A donor in a prolate valley and a parabolic well

The masses along x, y and z are 1, 1 and 10. In effective atomic units H = ½p_x² + ½p_y² + 0.05p_z² + 0.0125z² − 1/r. Enclose E, the lowest level with L_z = m = 1 and even parity under z → −z, in the 3D continuum.

Bounds are rounded outwards (lower ones down, upper ones up). Gaps and percentages come from the printed numbers.

Without the attraction the spectrum starts at E₀ = 0.025, the zero-point energy of the well.

Lowering every inverse mass to 0.1 and dropping the harmonic term leaves a Coulomb level with n = 2, so E ≥ −1/(2·0.1·2²) ≥ −1.2500. The kinetic energy contains 0.05(p_x² + p_y² + p_z²) and 0.45(p_x² + p_y²). Each can take part of the charge, as a Coulomb problem in 3 and 2 dimensions with n ≥ 2 and 3/2. Shares in the ratio 0.4 : 2.025 give E ≥ −1/4.85 ≥ −0.2062. From above, the trial function r e^(−λr) with nℓ = 2p has ⟨H⟩ = 0.41λ² − 0.5λ + 0.01875/λ², and λ = 0.73 gives E ≤ −0.1113.

To prove E ≥ ε, show that H − ε has no negative eigenvalue. For a share t of the kinetic energy, write H − ε = [t(p² + λ²)/2 − 1/r] + W. The bracket is diagonal in the Sturmians, which are Coulomb functions with the common exponent λ and ⟨1/r⟩ = 1. Its entries are tλn − 1, with n = radial nodes + ℓ + 1, so only the first few are negative. W is a sum of squares ‖Xψ‖². Projecting each Xψ on a few Sturmians can only lower it, and leaves a finite matrix (Bazley–Fox).

Take t = 0.1, λ = 2.2 and ε = −0.2421, so that W = 0.45(p_x² + p_y²) + 0.0125z² + 0.0001. Drop the last term, which is positive. Let c₁ to c₈ be ψ's coefficients on (nℓ) = 2p, 3p, 4p, 4f, 5p, 5f, 6p, 6f. The bracket is nonnegative on all others, and on these it gives
  −0.56c₁² − 0.34c₂² − 0.12c₃² − 0.12c₄² + 0.1c₅² + 0.1c₆² + 0.32c₇² + 0.32c₈².
Projected on n ≤ 4, the term in p_x² + p_y² adds
  1.540(c₁ + (3/7)c₂ − (2√10/35)c₃ + 0.3794c₄ − (3√5/70)c₅ + (6√30/245)c₆)²
  + 1.697(c₂ + (√10/10)c₃ − (√15/210)c₄ − (√5/10)c₅ + (2√30/35)c₆)²
  + 1.188(c₃ − (√6/42)c₄ + (√2/2)c₅ − (2√3/21)c₆)²
  + 0.5657(c₄ + (√2/4)c₆)²
  + 0.4950(c₅)²
  + 0.4950(c₆)².
The term in z² adds
  0.003522(c₁ − (3/2)c₂ + (3√10/10)c₃ + (8√15/15)c₄ − (√5/10)c₅ − (2√30/15)c₆)²
  + 0.006163(c₂ − (3√10/5)c₃ − 1.180c₄ + (3√5/5)c₅ + 2.295c₆ − (2√35/35)c₇ − (8√15/35)c₈)².
The sum has the diagonal 0.984, 1.65, 1.31, 0.696, 1.30, 0.926, 0.321, 0.325. Eliminating c₈ down to c₁ gives the pivots 0.325, 0.321, 0.926, 1.23, 0.622, 0.877, 0.730, 0.045. With no negative pivots, E ≥ −0.2421.

Now every square is projected on n ≤ N + 1 and ℓ ≤ max ℓ + 1. The upper bound is Rayleigh–Ritz's on n ≤ N, with its own λ, and both are checked in interval arithmetic.
N | max ℓ | functions | λ | t | lower | upper | gap/binding | seconds, given λ
2 | 1 | 1 | 2.3 | 0.099 | −0.262 | −0.111 | 0.79 | 0.04
3 | 2 | 2 | 1.7 | 0.099 | −0.229 | −0.112 | 0.61 | 0.04
4 | 3 | 4 | 1.8 | 0.099 | −0.199 | −0.150 | 0.26 | 0.04
6 | 5 | 9 | 1.5 | 0.099 | −0.1734 | −0.1606 | 0.067 | 0.04
8 | 7 | 16 | 1.5 | 0.099 | −0.1672 | −0.1637 | 0.018 | 0.04
11 | 10 | 30 | 1.5 | 0.099 | −0.16564 | −0.16481 | 0.0044 | 0.04
15 | 14 | 56 | 2 | 0.084 | −0.165298 | −0.165218 | 4.2e-4 | 0.05
21 | 18 | 108 | 2 | 0.084 | −0.1652689 | −0.1652623 | 3.5e-5 | 0.06
29 | 22 | 198 | 2.5 | 0.056 | −0.16526657 | −0.16526596 | 3.2e-6 | 0.1
41 | 28 | 378 | 3 | 0.04 | −0.165266384 | −0.165266360 | 1.3e-7 | 0.2
The binding energy obeys 0.190266360 ≤ E₀ − E ≤ 0.190266384, and relative gaps use its lower end. The earlier lower bounds fall short of the best upper one by 570% (heaviest mass), 22% (split charge) and 40% (the worked projection).

At N = 21 and ε = −0.1652689, W = 0.458(p_x² + p_y²) + 0.008|p_z − ½iz|² + 0.0105z² + 0.0012689. Without the term in p_x² + p_y², the bound is −1.5; without |p_z − ½iz|², the bound is −0.16613; without z², the bound is −0.1722.

Keeping only the lowest angular momenta, at N = 21 and the same λ, with t searched afresh:
max ℓ | its weight in ψ at N = 41 (uncertified) | lower | upper
1 | 0.7676 | −0.219 | −0.113
3 | 0.1759 | −0.179 | −0.150
5 | 0.0425 | −0.1689 | −0.1607
7 | 0.0104 | −0.16626 | −0.1638
9 | 0.0026 | −0.16555 | −0.16484

The best Ritz function's moments (uncertified), with the first trial's in brackets, are ⟨1/r⟩ ≈ 0.360 (0.365), ⟨x² + y²⟩ ≈ 14.7 (11.3), ⟨z²⟩ ≈ 0.584 (2.81), ⟨p_x² + p_y²⟩ ≈ 0.329 (0.426) and ⟨p_z²⟩ ≈ 0.449 (0.107).

Other levels, bounded the same way:
sector | level | lower | upper | level − E ≥ | ≤
m = 0, even in z | 1 | −0.92140 | −0.92137 | −0.75614 | −0.75610
m = 2, even in z | 1 | −0.05213 | −0.05210 | 0.11313 | 0.11317

Varying the coefficient of z²:
coefficient of z² | E₀ | binding at least | at most
0.002 | 0.01 | 0.18218 | 0.18219
0.008 | 0.02 | 0.18801 | 0.18802
0.0125 | 0.025 | 0.19026 | 0.19027
0.032 | 0.04 | 0.19535 | 0.19536